Is there a gap in a chain of 3 species with biased exchange?

Each site of an infinite chain has the states |0⟩, |1⟩, |2⟩, and H = Σhᵢ, where hᵢ acts on 2 consecutive sites as P₁ + P₂ + P₃, with orthogonal projectors on
P₁: |01⟩ − 3|10⟩
P₂: |02⟩ − 2|20⟩
P₃: |12⟩ − 2|21⟩
Bound Δ, the infimum of the positive spectrum over all finite defects and domain walls between zero-energy states.

All bounds are rounded outwards (lower ones down, upper ones up). The percentage after “at least” comes from the printed bounds, and is rounded down.

The moves conserve the counts N(1) and N(2). Up to period 3, the repeating patterns on which no term acts are 0, 1 and 2.

Upper bounds. H maps a finite defect in such patterns only to other shapes and positions of it, and any positive level among these is at least Δ (z is the Bloch phase per step, tried at ±1). A search of hundreds of defects for low levels gave these examples:
- …000 1 000… only hops, in steps of 1. On it 10H = 10 − 3z − 3z⁻¹. At z = 1 this is 2/5.
- …000 2 000… only hops, in steps of 1. On it 5H = 5 − 2z − 2z⁻¹. At z = 1 this is 1/5.

On 3 sites, h₁+h₂ splits the strings on which it acts into connected classes:
001 010 100 (and 1 more with this spectrum): [[1,−3,0], [−3,10,−3], [0,−3,9]]/10, eigenvalues 0, 7/10, 13/10
002 020 200 (and 3 more with this spectrum): [[1,−2,0], [−2,5,−2], [0,−2,4]]/5, eigenvalues 0, 3/5, 7/5
012 021 102 120 201 210: [[3,−4,−3,0,0,0], [−4,10,0,0,−4,0], [−3,0,11,−4,0,0], [0,0,−4,10,0,−4], [0,−4,0,0,9,−3], [0,0,0,−4,−3,17]]/10, eigenvalues 0, 3/5 (×2), 7/5 (×2), 2

Lower bounds. Let εₘ be the least nonzero level of m consecutive terms with open ends. Terms more than 1 apart commute, so their products are ≥ 0, and ‖h‖ ≤ 1. Squaring the block and adding its translates, as Knabe did, then gives Δ ≥ (mεₘ − 1)/(m − 1). A semidefinite program also finds a γ for which H² − γH splits into positive m-term pieces and positive distant products, so Δ ≥ γ.
m | largest matrix | εₘ ≥ | in the class of | Knabe | unknowns in the program | γ | seconds
2 | 6 | 3/5 | 002 | 1/5 | 3 | 0.200000 | 0.04
3 | 12 | 0.4343 | 0002 | 0.151 | – | not run | 0.01
4 | 30 | 0.3527 | 00002 | 0.136 | – | not run | 0.02
5 | 90 | 0.3071 | 000002 | 0.133 | – | not run | 0.06
6 | 210 | 0.2792 | 0000002 | 0.135 | – | not run | 0.2

A short certificate, checked exactly, is M = {h₁,h₂} + ΣᵢΣ_P aᵢ(P) Pᵢ ≥ 0, where h = ΣP:
projector | a₁, a₂ | 1 − Σa
P₁ | 1/2, 3/10 | 1/5
P₂, P₃ | 2/5, 2/5 | 1/5
The anticommutators have total weight 1 at distance 1, as in H², and farther terms commute and have products ≥ 0. So the translates of M add up to at most H² − (1/5)H, and Δ ≥ 1/5. On each class of connected states on which a term acts, M is
001 010 100 (and 1 more with this spectrum): [[3,−12,9], [−12,50,−42], [9,−42,45]]/100, characteristic polynomial x(5000x² − 4900x + 273), eigenvalues 0, 0.0593, 0.921
002 020 200 (and 3 more with this spectrum): [[2,−6,4], [−6,18,−12], [4,−12,8]]/25, eigenvalues 0 (×2), 28/25
012 021 102 120 201 210: [[17,−28,−27,12,16,0], [−28,72,12,0,−52,12], [−27,12,89,−60,0,16], [12,0,−60,72,12,−84], [16,−52,0,12,51,−57], [0,12,16,−84,−57,203]]/100, characteristic polynomial x²(25x − 28)(100x³ − 392x² + 327x − 6), eigenvalues 0 (×2), 0.0188, 28/25, 1.17, 2.73

The certificate meets the last defect's level, so Δ = 1/5 exactly. The level ε₆ exceeds Δ by at least 39%.